10 repelling beads joined by 10 springs into a ring of 5 with pendant beads

Classical beads a to j move in a plane. Each of the springs ab, bc, bf, cd, cj, de, di, ef, eh, fg has the energy r²/2, and each of the 45 pairs of beads adds 1/r, r being their distance. Springs can cross. Enclose the lowest energy E₀.

Bounds are rounded outwards (lower ones down, upper ones up), the best c down, and energies in other dimensions up. Gaps come from the printed bounds.

For any w > 0, 1/r ≥ m(w) − wr²/2 with m = (3/2)w^(1/3), and equality at w = 1/r³. Giving each pair a weight w leaves Σ m(w) plus a quadratic form in the positions, with the matrix Ω = L − L(w), where L is the springs' graph Laplacian and L(w) that of the weights. So Ω ⪰ 0 proves E₀ ≥ Σ m(w).

Equal weights. The degrees are 1, 3, 3, 3, 3, 3, 1, 1, 1, 1, and det(λ − L) = λ(λ − 2)(λ⁴ − 9λ³ + 24λ² − 20λ + 5)². Its lowest nonzero root, 0.47548, must cover the eigenvalue 10w of L(w), so w = 0.04754 (rounded down) and E₀ ≥ 24.45.

Paths. There are 10, 15, 15, 5 pairs at graph distances D = 1, 2, 3, 4. Try w = c/D³. By Cauchy–Schwarz a pair's r² is at most D times the sum of r² along a shortest path, so it loads each spring there by c/D², shared equally among such paths. The loads, divided by c, are
bc bf cd de ef: 1 + 4/4 + 5/9 + 2/16 = 2.6806
ab cj di eh fg: 1 + 2/4 + 4/9 + 2/16 = 2.0694
Loads up to 1 keep Ω ⪰ 0, so c ≈ 0.3731. The unrounded c gives m ≈ 1.0798, 0.5399, 0.3599, 0.2700 and E₀ ≥ 25.64. Testing Ω directly allows c = 0.4877, for 28.04.

Free weights. E is convex in the Gram matrix of the beads, so its minimum in 9 dimensions is easy to find, and its unrounded distances give the best w, here rounded down.
pairs | D | r | w | m
ab cj di eh fg | 1 | 1.273 | 0.484 | 1.17771
bc bf cd de ef | 1 | 1.475 | 0.311 | 1.01628
ac af bg bj ci dh dj eg ei fh | 2 | 2.450 | 0.0679 | 0.61195
bd be ce cf df | 2 | 2.387 | 0.0735 | 0.62833
ad ae bh bi cg ch dg ej fi fj | 3 | 3.619 | 0.0211 | 0.41449
ag aj gh hi ij | 3 | 2.971 | 0.0381 | 0.50474
ah ai gi gj hj | 4 | 4.808 | 0.00899 | 0.31190
Ω has the diagonal 0.244, 1.569, 1.569, 1.569, 1.569, 1.569, 0.244, 0.244, 0.244, 0.244, and exact elimination finds only the positive pivots 0.244, 0.477, 0.927, 1.20, 1.20, 0.347, 0.008, 0.001, 0.001. So E₀ ≥ 28.459. Weights of 14 digits (<0.01 s) give 28.470250, and with the best of 150 descents in 2D,
28.470250 ≤ E₀ ≤ 28.470251.

Relative to the upper bound, the gap is 14% with equal weights, 9.9% with paths, 1.5% with the best c and under 0.0001% with free weights. The relaxed optimum spans 2 dimensions (numerically), with Σx² = 19.9, 19.9 along its principal axes. In 1D the best found is 39.086.